Sturmian bounds for HeH₄⁵⁺ as a piece of the body-centred cubic lattice

Nuclei 1–5, of charges 1, 2, 1, 1, 1, are fixed at (0,1,2), (1,0,1), (2,1,0), (3,2,1) and (4,3,2), in units of 1/√3. An electron in ℝ³, at distances r₁, …, r₅ from them, has H = −½Δ − 1/r₁ − 2/r₂ − 1/r₃ − 1/r₄ − 1/r₅ in atomic units. We enclose its ground energy E.

Bounds are rounded outwards (lower ones down, upper ones up), and the ratios Mv/v up for E's lower bound and down for its upper one. Gaps and percentages of −E come from the printed bounds.

The point group is C₁, and no two sites are equivalent. The table gives the distances Rᵢⱼ, the potential of the other charges Zⱼ, and ⟨H⟩ (rounded up) in each nucleus's own 1s orbital. Distances, overlaps and matrices are shown rounded, but used unrounded.
site | to 1 | to 2 | to 3 | to 4 | to 5 | Σ Zⱼ/Rᵢⱼ | 1s energy
1 | 0 | 1 | 1.63 | 1.91 | 2.58 | 3.52 | −3.37
2 | 1 | 0 | 1 | 1.63 | 2.52 | 3.01 | −4.89
3 | 1.63 | 1 | 0 | 1 | 2 | 4.11 | −3.71
4 | 1.91 | 1.63 | 1 | 0 | 1 | 3.75 | −3.54
5 | 2.58 | 2.52 | 2 | 1 | 0 | 2.68 | −2.85
Site 2 gives E ≤ −4.89, and merging all 6 units of charge gives E ≥ −18.

In the inner product of −½Δ + k²/2, k/rᵢ = Σₙ Pᵢₙ/n, where Pᵢₙ projects on the n² Sturmians of shell n about site i (hydrogen orbitals, all with exponent k). So H ≥ −k²/2 exactly when K = Σ ZᵢPᵢₙ/n is at most k (Birman–Schwinger). Past shell N, replacing 1/n by 1/(N+1) raises K and gives a lower bound on E, while replacing it by 0 gives an upper bound. As Σₙ Pᵢₙ = 1, either leaves a finite matrix.

For N = 1, K ≤ 3 + ½Σ ZᵢPᵢ₁, and that sum's nonzero eigenvalues are those of Mᵢⱼ = S(Rᵢⱼ)Zⱼ, with the overlap S(R) = (1+kR)e^(−kR). For a positive v, the top one lies between the least and greatest (Mv)ᵢ/vᵢ (Collatz–Wielandt). At k = 4.1, S(1) = 0.085, S(1.63) = 0.0095, S(1.91) = 0.0034, S(2) = 0.0025 and the rest are under 0.0005. Here are M and a v:
M | 1 | 2 | 3 | 4 | 5 | v | Mv/v
1 | 1 | 0.169 | 0.010 | 0.003 | <0.001 | 1 | 1.183
2 | 0.085 | 2 | 0.085 | 0.010 | <0.001 | 1 | 2.179
3 | 0.010 | 0.169 | 1 | 0.085 | 0.003 | 1 | 1.266
4 | 0.003 | 0.019 | 0.085 | 1 | 0.085 | 1 | 1.192
5 | <0.001 | 0.001 | 0.003 | 0.085 | 1 | 1 | 1.089
So K ≤ 3 + 2.179/2 ≤ 4.1, and E ≥ −8.405.
For the upper bound, K ≥ Σ ZᵢPᵢ₁. At k = 2.35, S(1) = 0.319, S(1.63) = 0.104, S(1.91) = 0.061, S(2) = 0.052, S(2.52) = 0.019 and S(2.58) = 0.016. Here are M and a v:
M | 1 | 2 | 3 | 4 | 5 | v | Mv/v
1 | 1 | 0.639 | 0.104 | 0.061 | 0.016 | 5 | 2.422
2 | 0.319 | 2 | 0.319 | 0.104 | 0.019 | 10 | 2.352
3 | 0.104 | 0.639 | 1 | 0.319 | 0.052 | 5 | 2.584
4 | 0.061 | 0.208 | 0.319 | 1 | 0.319 | 3 | 2.435
5 | 0.016 | 0.037 | 0.052 | 0.319 | 1 | 1 | 2.673
So K reaches 2.352 ≥ 2.35, and E ≤ −2.76125.

More shells, with k tuned, give these bounds in interval arithmetic.
N | functions | tail 6/(N+1) | lower | upper | gap/(−E) | time
1 | 5 | 3 | −8.07 | −2.82 | 103% | 30 ms
2 | 25 | 2 | −5.99 | −3.85 | 42% | 20 ms
3 | 70 | 3/2 | −5.45 | −4.51 | 18% | 30 ms
4 | 150 | 6/5 | −5.27 | −4.80 | 9.2% | 50 ms
6 | 455 | 6/7 | −5.17 | −5.03 | 2.7% | 0.2 s
8 | 1020 | 2/3 | −5.141 | −5.084 | 1.1% | 1.1 s
10 | 1925 | 6/11 | −5.132 | −5.100 | 0.63% | 4.3 s
From N = 6 to 10 the gap falls like N^−2.9. The upper bound passes site 2's −4.89 by N = 6. An uncertified Ritz calculation in 260 Gaussians gives −5.120.

A cut only misprices the weight beyond it. Here, uncertified, are the N = 10 trial state's weights ⟨Pᵢₙ⟩ in percent, the Gaussians' ⟨1/rᵢ⟩ = −∂E/∂Zᵢ, and the same derivative of the N = 2 lower bound.
site | n=1 | 2 | 3 | 4 | 5 | 6 | 7 | n>7 | ⟨1/rᵢ⟩ | at N=2
1 | 12.1 | 34.2 | 35.7 | 10.3 | 3.0 | 1.4 | 0.8 | 2.5 | 1.00 | 1.25
2 | 71.6 | 22.4 | 4.5 | 0.9 | 0.3 | 0.1 | <0.1 | 0.2 | 1.93 | 2.88
3 | 21.4 | 38.6 | 26.6 | 6.6 | 2.7 | 1.1 | 0.7 | 2.3 | 1.16 | 1.29
4 | 5.4 | 16.8 | 31.4 | 25.5 | 8.7 | 4.2 | 2.1 | 5.9 | 0.752 | 1.04
5 | 0.3 | 2.0 | 8.4 | 20.5 | 27.1 | 17.5 | 7.3 | 16.9 | 0.449 | 0.997
So ⟨−½Δ⟩ ≈ −5.120 + 1.00 + 2×1.93 + 1.16 + 0.752 + 0.449 ≈ 2.1. Cutting only some sites from 6 shells to 2 drops the lower bound from −5.165 to −5.504 for {5} (6.6% of −E), −5.332 for {4} (3.3%), −5.232 for {1} (1.3%), −5.223 for {3} (1.1%) and −5.176 for {2} (0.22%).

Taking one nucleus away, with the others fixed, releases its repulsion less the rise in E:
removed | N | new E | repulsion lost | net energy released
1 | 10 | [−4.215, −4.188] | [3.521, 3.522] | [2.577, 2.637]
2 | 10 | [−2.7947, −2.7899] | [6.019, 6.020] | [3.676, 3.715]
3 | 8 | [−4.095, −4.035] | [4.112, 4.113] | [3.015, 3.108]
4 | 8 | [−4.440, −4.386] | [3.746, 3.747] | [3.000, 3.087]
5 | 8 | [−4.692, −4.663] | [2.682, 2.683] | [2.213, 2.275]
Losing nucleus 2 provably releases most among these.